Density-matrix bounds for singlet PH₂⁺ as its P–H bonds stretch, (6e, 6o)

The model geometry, chosen for the singlet, is C2v, with these bond lengths in Å: each P–H 1.44. Angle: H1–P–H2 92°. From there P–H1 and P–H2 are set to r = 1.44, 1.7, 2.1, 2.4, 2.9 and 3.6 Å, the pieces moving rigidly. At each point H is the Coulomb Hamiltonian of 6 electrons in the 6 natural orbitals of a ¹A₁ CASSCF/cc-pVTZ solution, with 5 inner orbitals (3 a₁, 1 b₁, 1 b₂) kept full. This finite model is defined by its integrals in double precision, and its lower bounds say nothing about the continuum.

Orbitals at 1.44 Å (C2v labels; main atomic weights):
1 (a₁): σ(P–H); P 3s 40%, H 1s 37%
2 (b₂): σ(P–H); P 3p 49%, H 1s 48%
3 (a₁): on P; P 3p 50%, P 3s 43%
4 (b₁): P 3pπ
5 (b₂): σ*(P–H); H 1s 49%, P 3p 48%
6 (a₁): σ*(P–H); H 1s 53%, P 3p 29%

E(r) is H's lowest singlet eigenvalue, in millihartree (mEh) from −341.542 hartree. The correlation energy will mean its depth below the restricted Hartree–Fock solution of H that is reached from Φ, the closed-shell determinant of these orbitals with most weight in that state. How do the lower bounds hold up along this path, and do MP2 or coupled cluster fall below them?

Energy bounds are rounded outwards (lower ones down, upper ones up), and MP2, CCSD and CCSD(T) energies towards E. The bounds' gaps, and the percentages that follow, come from the printed numbers.

⟨H⟩ is linear in the one- and two-electron density matrices (the moments), so its minimum under conditions that every state obeys is a lower bound, here certified in interval arithmetic. The minimizing moments are called the optimum. With annihilators a, occupations n = a†a and their total N, ⟨B†B⟩ ≥ 0 for any linear combination B of monomials aa (D), a†a† (Q) or a†a (G). For aaa (T1) or a†aa (T2), the three-electron terms cancel in ⟨B†B + BB†⟩ ≥ 0. The moments are spin-invariant, and obey the sum rules ⟨X(N − 6)⟩ = ⟨XS_z⟩ = 0 for X = 1 or a†a.

Full CI gives the trial state Ψ (¹A₁), which is numerically exact, so the gaps below are the lower bounds' own slack.
r | natural occupations | weight of Φ | correlation energy | E ≤
1.44 Å | 1.98 1.97 1.91 0.08 0.03 0.02 | 0.93 | 59.0 | −59.374
1.7 Å | 1.97 1.94 1.91 0.07 0.06 0.05 | 0.91 | 73.0 | −26.121
2.1 Å | 1.96 1.85 1.84 0.15 0.14 0.06 | 0.84 | 106 | 62.390
2.4 Å | 1.96 1.73 1.73 0.27 0.26 0.05 | 0.73 | 142 | 115.560
2.9 Å | 1.96 1.43 1.43 0.56 0.56 0.04 | 0.49 | 220 | 162.226
3.6 Å | 1.96 1.15 1.14 0.85 0.85 0.04 | 0.27 | 312 | 177.493

Lower bounds, with each gap as a share of the correlation energy:
r | DQ | DQG | DQG+T1 | DQG+T1+T2
1.44 Å | −95.9 (62%) | −63.58 (7.1%) | −60.188 (1.4%) | −59.397 (0.039%)
1.7 Å | −80.2 (74%) | −31.05 (6.8%) | −27.214 (1.5%) | −26.170 (0.067%)
2.1 Å | −30.4 (88%) | 55.44 (6.6%) | 60.539 (1.7%) | 62.222 (0.16%)
2.4 Å | −25.5 (99.3%) | 107.47 (5.7%) | 113.07 (1.8%) | 115.231 (0.23%)
2.9 Å | −47 (95%) | 154.55 (3.5%) | 159.58 (1.2%) | 161.881 (0.16%)
3.6 Å | −66 (78%) | 173.55 (1.3%) | 176.346 (0.37%) | 177.421 (0.023%)
mean seconds | 0.05 | 0.1 | 0.2 | 0.5

Next is the DQG optimum, uncertified. An eigenvalue is the least value of a condition's mean square over B with coefficients of norm 1 (– if above −10⁻⁵).
r | DQG gap | largest difference from Ψ's occupations | T1 eigenvalue | T2 eigenvalue | gap closed by T1
1.44 Å | 4.206 | 0.010 | −0.0056 | −0.0077 | 81%
1.7 Å | 4.929 | 0.012 | −0.0082 | −0.011 | 78%
2.1 Å | 6.95 | 0.020 | −0.019 | −0.026 | 73%
2.4 Å | 8.09 | 0.024 | −0.027 | −0.040 | 69%
2.9 Å | 7.676 | 0.027 | −0.049 | −0.080 | 66%
3.6 Å | 3.943 | 0.037 | −0.071 | −0.12 | 71%

At 1.44 Å, Ψ has the leading weights |222000⟩ 0.935, |220200⟩ 0.038, |112011⟩ 0.0069 (digits are occupations of that point's natural orbitals, in order). The DQG optimum violates T2, for example on orbitals 1 [σ(P–H)] and 5, 6 [σ*(P–H)]. Take B₁ = a†₆↓a₅↑a₁↓ and B₂ = a†₅↓a₆↑a₁↓ (braces are anticommutators).
rounded mean of | Ψ | DQG
{B₁†, B₁} = n₁↓n₅↑(1−n₆↓) + (1−n₁↓)(1−n₅↑)n₆↓ = n₆↓ + n₁↓n₅↑ − n₁↓n₆↓ − n₅↑n₆↓ | 0.0111 | 0.0119
{B₂†, B₂} = n₁↓(1−n₅↓)n₆↑ + (1−n₁↓)n₅↓(1−n₆↑) | 0.0040 | 0.0003
{B₁†, B₂} = −[n₁↓ + (1−n₁↓)]a†₅↑a†₅↓a₆↓a₆↑ = −a†₅↑a†₅↓a₆↓a₆↑ | −0.0063 | −0.0058
In the last column the cross term's size exceeds the Cauchy–Schwarz limit √(0.0119×0.0003) = 0.0019. For B = B₁ + 2B₂, ⟨B†B + BB†⟩ = 0.0119 + 4×0.0003 − 4×0.0058 = −0.0101, against 0.0019 in Ψ. Alone, this 2×2 block gives E ≥ −63.01, closing 14% of the gap.

That optimum also violates T1, for example on orbitals 3 [on P], 4 [P 3pπ] and 5 [σ*(P–H)]. Take B₁ = a₅↓a₅↑a₄↑ and B₂ = a₄↑a₃↓a₃↑.
rounded mean of | Ψ | DQG
{B₁†, B₁} = n₄↑n₅↑n₅↓ + (1−n₄↑)(1−n₅↑)(1−n₅↓) = 1 − n₄↑ − n₅↑ − n₅↓ + n₄↑n₅↑ + n₄↑n₅↓ + n₅↑n₅↓ | 0.9409 | 0.9440
{B₂†, B₂} = n₃↑n₃↓n₄↑ + (1−n₃↑)(1−n₃↓)(1−n₄↑) | 0.0024 | 0.0027
{B₁†, B₂} = [n₄↑ + (1−n₄↑)]a†₅↑a†₅↓a₃↓a₃↑ = a†₅↑a†₅↓a₃↓a₃↑ | −0.0446 | −0.0659
In the last column the cross term's size exceeds the Cauchy–Schwarz limit √(0.9440×0.0027) = 0.0505. For B = B₁ + 11B₂, ⟨B†B + BB†⟩ = 0.9440 + 121×0.0027 − 22×0.0659 = −0.1791, against 0.2501 in Ψ. Alone, this 2×2 block gives E ≥ −63.45, closing 3.1% of the gap.

At 2.4 Å, where the DQG gap is largest in mEh, Ψ has the leading weights |222000⟩ 0.729, |211110⟩ 0.105, |220200⟩ 0.050. The DQG optimum violates T2, for example on orbitals 3 [σ(P–H)] and 4, 5 [σ*(P–H)]. Take B₁ = a†₄↓a₅↑a₃↑ and B₂ = a†₅↓a₄↑a₃↑.
rounded mean of | Ψ | DQG
{B₁†, B₁} = n₃↑(1−n₄↓)n₅↑ + (1−n₃↑)n₄↓(1−n₅↑) = n₄↓ − n₃↑n₄↓ + n₃↑n₅↑ − n₄↓n₅↑ | 0.099 | 0.114
{B₂†, B₂} = n₃↑n₄↑(1−n₅↓) + (1−n₃↑)(1−n₄↑)n₅↓ | 0.026 | −0.005
{B₁†, B₂} = −[n₃↑ + (1−n₃↑)]a†₅↑a†₅↓a₄↓a₄↑ = −a†₅↑a†₅↓a₄↓a₄↑ | −0.049 | −0.046
The last column's −0.005 for B₂ is already impossible, and the cross term makes it worse. For B = B₁ + 2B₂, ⟨B†B + BB†⟩ = 0.114 − 4×0.005 − 4×0.046 = −0.090, against 0.007 in Ψ. Alone, this 2×2 block gives E ≥ 108.26, closing 9.8% of the gap.

That optimum also violates T1, for example on orbitals 2, 3 [σ(P–H)] and 4 [σ*(P–H)]. Take B₁ = a₄↑a₂↓a₂↑ and B₂ = a₄↑a₃↓a₃↑.
rounded mean of | Ψ | DQG
{B₁†, B₁} = n₂↑n₂↓n₄↑ + (1−n₂↑)(1−n₂↓)(1−n₄↑) = 1 − n₂↑ − n₂↓ − n₄↑ + n₂↑n₂↓ + n₂↑n₄↑ + n₂↓n₄↑ | 0.101 | 0.109
{B₂†, B₂} = n₃↑n₃↓n₄↑ + (1−n₃↑)(1−n₃↓)(1−n₄↑) | 0.026 | 0.001
{B₁†, B₂} = [n₄↑ + (1−n₄↑)]a†₂↑a†₂↓a₃↓a₃↑ = a†₂↑a†₂↓a₃↓a₃↑ | 0.049 | 0.054
In the last column the cross term's size exceeds the Cauchy–Schwarz limit √(0.109×0.001) = 0.010. For B = B₁ − 2B₂, ⟨B†B + BB†⟩ = 0.109 + 4×0.001 − 4×0.054 = −0.103, against 0.009 in Ψ. Alone, this 2×2 block gives E ≥ 108.15, closing 8.4% of the gap.

At 3.6 Å, Ψ has the leading weights |222000⟩ 0.271, |211110⟩ 0.237, |220020⟩ 0.172. The DQG optimum violates T2, for example on orbitals 2 [σ(P–H)] and 4, 5 [σ*(P–H)]. Take B₁ = a†₄↓a₅↑a₂↑ and B₂ = a†₅↓a₄↑a₂↑.
rounded mean of | Ψ | DQG
{B₁†, B₁} = n₂↑(1−n₄↓)n₅↑ + (1−n₂↑)n₄↓(1−n₅↑) = n₄↓ − n₂↑n₄↓ + n₂↑n₅↑ − n₄↓n₅↑ | 0.351 | 0.249
{B₂†, B₂} = n₂↑n₄↑(1−n₅↓) + (1−n₂↑)(1−n₄↑)n₅↓ | 0.001 | −0.005
{B₁†, B₂} = −[n₂↑ + (1−n₂↑)]a†₅↑a†₅↓a₄↓a₄↑ = −a†₅↑a†₅↓a₄↓a₄↑ | −0.014 | −0.110
The last column's −0.005 for B₂ is already impossible, and the cross term makes it worse. For B = B₁ + 2B₂, ⟨B†B + BB†⟩ = 0.249 − 4×0.005 − 4×0.110 = −0.211, against 0.299 in Ψ. Alone, this 2×2 block, the better of two tried, gives E ≥ 173.73, closing 4.6% of the gap.

MP2, CCSD (iterated from the CISD amplitudes) and CCSD(T) are floating-point values for the same H, on the restricted Hartree–Fock solution that Φ relaxes to. A value below a lower bound is marked with the first rung that shows it. Unmarked values lie above E.
r | HOMO–LUMO gap (hartree) | MP2 | CCSD | CCSD(T)
1.44 Å | 0.56 | −34.8 | −59.205 | −59.287
1.7 Å | 0.53 | 5.0 | −25.85 | −25.965
2.1 Å | 0.49 | 110.0 | 62.88 | 62.69
2.4 Å | 0.40 | 181.1 | 115.79 | 115.561
2.9 Å | 0.28 | 261.2 | 154.2 < DQG | 154.3 < DQG
3.6 Å | 0.13 | 311.2 | 149.8 < DQG | 111.2 < DQG
CCSD is below this H's exact energy at 2.9 Å and 3.6 Å, at 3.6 Å by at least 177.421 − 149.8 = 27.621 mEh (8.9% of the correlation energy). CCSD(T) is below this H's exact energy at 2.9 Å and 3.6 Å, at 3.6 Å by at least 177.421 − 111.2 = 66.221 mEh (21% of the correlation energy).

One point's lower bound and another's upper bound enclose E(3.6 Å) − E(1.44 Å), which the trial energies put at 236.867.
conditions | at least | at most | width over that
DQG | 173.55 − (−59.374) = 232.924 | 177.493 − (−63.58) = 241.073 | 3.4%
DQG+T1 | 176.346 − (−59.374) = 235.72 | 177.493 − (−60.188) = 237.681 | 0.83%
DQG+T1+T2 | 177.421 − (−59.374) = 236.795 | 177.493 − (−59.397) = 236.89 | 0.040%
DQG proves that 1.44 Å is the lowest of these points in this orbital space, whereas DQ cannot rule out 1.7 Å or 3.6 Å.